Frustrating spins 1 on a triangulated polyhedron with 8 vertices

All 8 sites have spin s = 1. H = Σ J Sᵢ·Sⱼ over 18 bonds:
J = 3 on 2–4, 3–4, 3–7, 4–5, 4–6, 4–8, 5–7, 6–7, 7–8
J = −1 on 1–3, 1–8
J = x on 1–2, 2–3, 2–8, 3–5, 3–8, 5–6, 6–8
As x rises from 0, bound the first point x* at which the ground state's total spin changes.

Bounds are rounded outwards (lower ones down, upper ones up), and the intercepts and slopes of the states' lines are rounded up. Percentages come from the printed bounds.

Write H = A + xB. For x ≤ 0, Lieb–Mattis applies to the sublattices {1,2,3,5,6,8} and {4,7}, of spins 6×1 = 6 and 2×1 = 2, so S = 4. Let E be the lowest energy with S = 4, and F that of the other 8 sectors. Certified diagonalization (<0.1 s) gives, at x = 0:
S | multiplets | energy ≥ | slope ⟨B⟩ ≤
0 | 91 | −24.730 | 1.884
1 | 232 | −27.988 | 1.814
2 | 280 | −30.941 | 3.571
3 | 238 | −32.788 | 4.488
4 | 154 | −34.683 | 6.897
5 | 76 | −24.262 | 6.902
6 | 28 | −10.921 | 6.934
7 | 7 | 5.508 | 6.965
The one sector left out has energy ≥ 24.999.

Split B into solvable pieces, with S(…) summing spins:
  S₂·S(1,3,8) ≥ −1×(3 + 1) = −4
  S(3,6)·S(5,8) ≥ −2×(2 + 1) = −6
So B ≥ −4 − 6 = −10. By Weyl, F ≥ −32.788 − 10x while E's state at x = 0 gives E ≤ −34.682 + 6.897x, so x* ≥ 1.894/16.897 ≥ 0.112.

E and F are concave, so they lie above their chords and below their states' lines ⟨A⟩ + x⟨B⟩. The spin holds while one of E's lines is under F's chords, and has changed once one of F's lines is under E's chords. A coarse scan first finds the spin changed at x = 1, so start there.
x = 1: E ≥ −27.806 with line −34.658 + 6.854x, and F ≥ −29.413 (S = 2) with line −29.692 + 0.28x.
  −34.682 + 6.897x minus F's chord is −1.894 at 0 and 1.628 at 1, so x* ≥ 1×1.894/3.522 ≥ 0.53.
  −29.692 + 0.28x minus E's chord is 4.991 at 0 and −1.606 at 1, so x* ≤ 1×4.991/6.597 ≤ 0.76.
x = 0.6: E ≥ −30.552 with line −34.675 + 6.875x, and F ≥ −30.509 (S = 3) with line −32.505 + 3.329x.
  [0, 0.6] is safe: at worst, at 0.6, −30.550 < −30.509.
  −34.675 + 6.875x minus F's chord is −0.041 at 0.6 and 1.613 at 1, so x* ≥ 0.6 + 0.4×0.041/1.654 ≥ 0.6099.
  −32.505 + 3.329x minus E's chord is 0.0444 at 0.6 and −1.37 at 1, so x* ≤ 0.6 + 0.4×0.0444/1.4144 ≤ 0.6126.
x = 0.614: E ≥ −30.4548 with line −34.6753 + 6.874x, and F ≥ −30.4619 (S = 3) with line −32.4969 + 3.3147x.
  −34.6753 + 6.874x minus F's chord is −0.0419 at 0.6 and 0.007236 at 0.614, so x* ≥ 0.6 + 0.014×0.0419/0.049136 ≥ 0.6119.
  −32.4969 + 3.3147x minus E's chord is 0.04392 at 0.6 and −0.0068742 at 0.614, so x* ≤ 0.6 + 0.014×0.04392/0.0507942 ≤ 0.6122.

So 0.6119 ≤ x* ≤ 0.6122. The width is 0.049% of the lower end, and Weyl's bound reached 18% of that end. To first order in x, S = 3 would cross at (−32.788 + 34.683)/(6.897 − 4.488) ≈ 0.787. Classical spins start to cant near 0.618. Further diagonalization finds a ground state with S = 3 at x = 0.614; S = 2 at x = 1 and 1.5; S = 1 at x = 2; S = 0 at x = 3; S = 1 at x = 5; S = 2 at x = 10.